A wire network of five cells at flux 1/2 per square

· · 1 1 ·
2 3 4 4 4
2 5 · · ·

Equal digits mark the unit squares of one cell, and thin wires follow the cells' outlines. With f = 1/2 flux quanta per square, bound the lowest eigenvalue λ of (−i d/ds − a)², where a is the vector potential along a wire and junctions are Kirchhoff. In a superconductor, λ sets the Little–Parks shift of Tc.

Bounds are rounded outwards (lower ones down, upper ones up). Percentages come from the printed bounds.

From the picture's lower left corner, the junctions are at A(1, 2), B(2, 2), C(4, 2), D(1, 1), E(2, 1), F(1, 0). A ring of length P whose flux is δ from an integer costs at least (2πδ/P)². Share out each wire's kinetic energy among rings:

cells enclosed | wires | P | flux | level | share | share×level ≥
3 | AB AD BE DE | 4 | 1/2 | π²/16 | 1/10 | 0.0616
4 | BC BE CE | 8 | 3/2 | π²/64 | 2/5 | 0.0616
5 | DE DF EF | 4 | 1/2 | π²/16 | 1/10 | 0.0616
1, 4 | BC′ BE CE | 10 | 5/2 | π²/100 | 1/2 | 0.0493
2, 5 | AD AF DE EF | 8 | 3/2 | π²/64 | 2/5 | 0.0616
1, 3, 4, 5 | AB AD BC′ CE DF EF | 14 | 7/2 | π²/196 | 1/10 | 0.0050

No wire's shares may exceed 1 in all, and each wire collects share×level from every ring through it. The phase θ is for later.

wire | cells beside it | ℓ | θ = 2πf∫x dy | share used | cost per probability
AB | 3 | 1 | 0 | 1/5 | 0.0616 + 0.0050 = 0.0666
AD | 2, 3 | 1 | −π | 3/5 | 0.0616 + 0.0616 + 0.0050 = 0.1282
AF | 2 | 4 | 0 | 2/5 | 0.0616
BC | 1, 4 | 2 | 0 | 2/5 | 0.0616
BC′ | 1 | 4 | −2π | 3/5 | 0.0493 + 0.0050 = 0.0543
BE | 3, 4 | 1 | −2π | 1 | 0.0616 + 0.0616 + 0.0493 = 0.1725
CE | 4 | 5 | −5π | 1 | 0.0616 + 0.0493 + 0.0050 = 0.1159
DE | 3, 5 | 1 | 0 | 3/5 | 0.0616 + 0.0616 + 0.0616 = 0.1848
DF | 2, 5 | 1 | −π | 1/5 | 0.0616 + 0.0050 = 0.0666
EF | 5 | 2 | −2π | 3/5 | 0.0616 + 0.0616 + 0.0050 = 0.1282

The cheapest wire bounds the whole, so λ ≥ 0.0543, set by BC′. From above, London's trial state has constant modulus. If its phase winds (1, 1, 0, 2, 1) times around the cells, its loop currents 2πj obey Kirchhoff's equations, with lengths as resistances and winding − flux as the source:

6j₁ − 2j₄ = 1 − 1
6j₂ − j₃ − j₅ = 1 − 1
−j₂ + 4j₃ − j₄ − j₅ = −1/2
−2j₁ − j₃ + 8j₄ = 2 − 3/2
−j₂ − j₃ + 4j₅ = 1 − 1/2

Thus j ≈ (0.01892, 0.00355, −0.08368, 0.05677, 0.10497), and Σj×(right side) ≈ 0.1227. Times 4π², over the total length 22, this gives λ ≤ 0.2202. The windings (1, 1, 0, 1, 1) give the next-lowest value, 0.2712.

Solving on each wire gives an exact count. The levels below k² number Σ⌊kℓ/π⌋ plus the negative pivots of the Hermitian matrix with diagonal Σ cot kℓ and off-diagonals −Σexp(iθ)/sin kℓ.

Here every kℓ is below π, so only the pivots count.

k | pivots, A to F | count
0.3275 | 6.15, 5.89, 0.285, 5.05, 4.58, 0.0086 | 0
0.3276 | 6.15, 5.88, 0.283, 5.04, 4.57, −0.010 | 1

The count gives 0.107256 ≤ λ ≤ 0.107322. The rings reach 51% of that upper bound, and London's exceeds it by 105%.

The three methods at this and other fields:

flux f | rings' bound, best shares | λ | London's bound | windings
1/20 | 0.0149 | 0.0228 to 0.0229 | 0.0231 | (0, 0, 0, 0, 0)
1/10 | 0.0562 | 0.0884 to 0.0885 | 0.0921 | (0, 0, 0, 0, 0)
1/5 | 0.0720 | 0.133 to 0.134 | 0.183 | (0, 1, 0, 1, 0)
3/10 | 0.0819 | 0.131 to 0.132 | 0.175 | (1, 1, 0, 1, 0)
2/5 | 0.0420 | 0.103 to 0.104 | 0.224 | (1, 1, 0, 1, 0)
1/2 | 0.0576 | 0.107256 to 0.107322 | 0.221 | (1, 1, 0, 2, 1)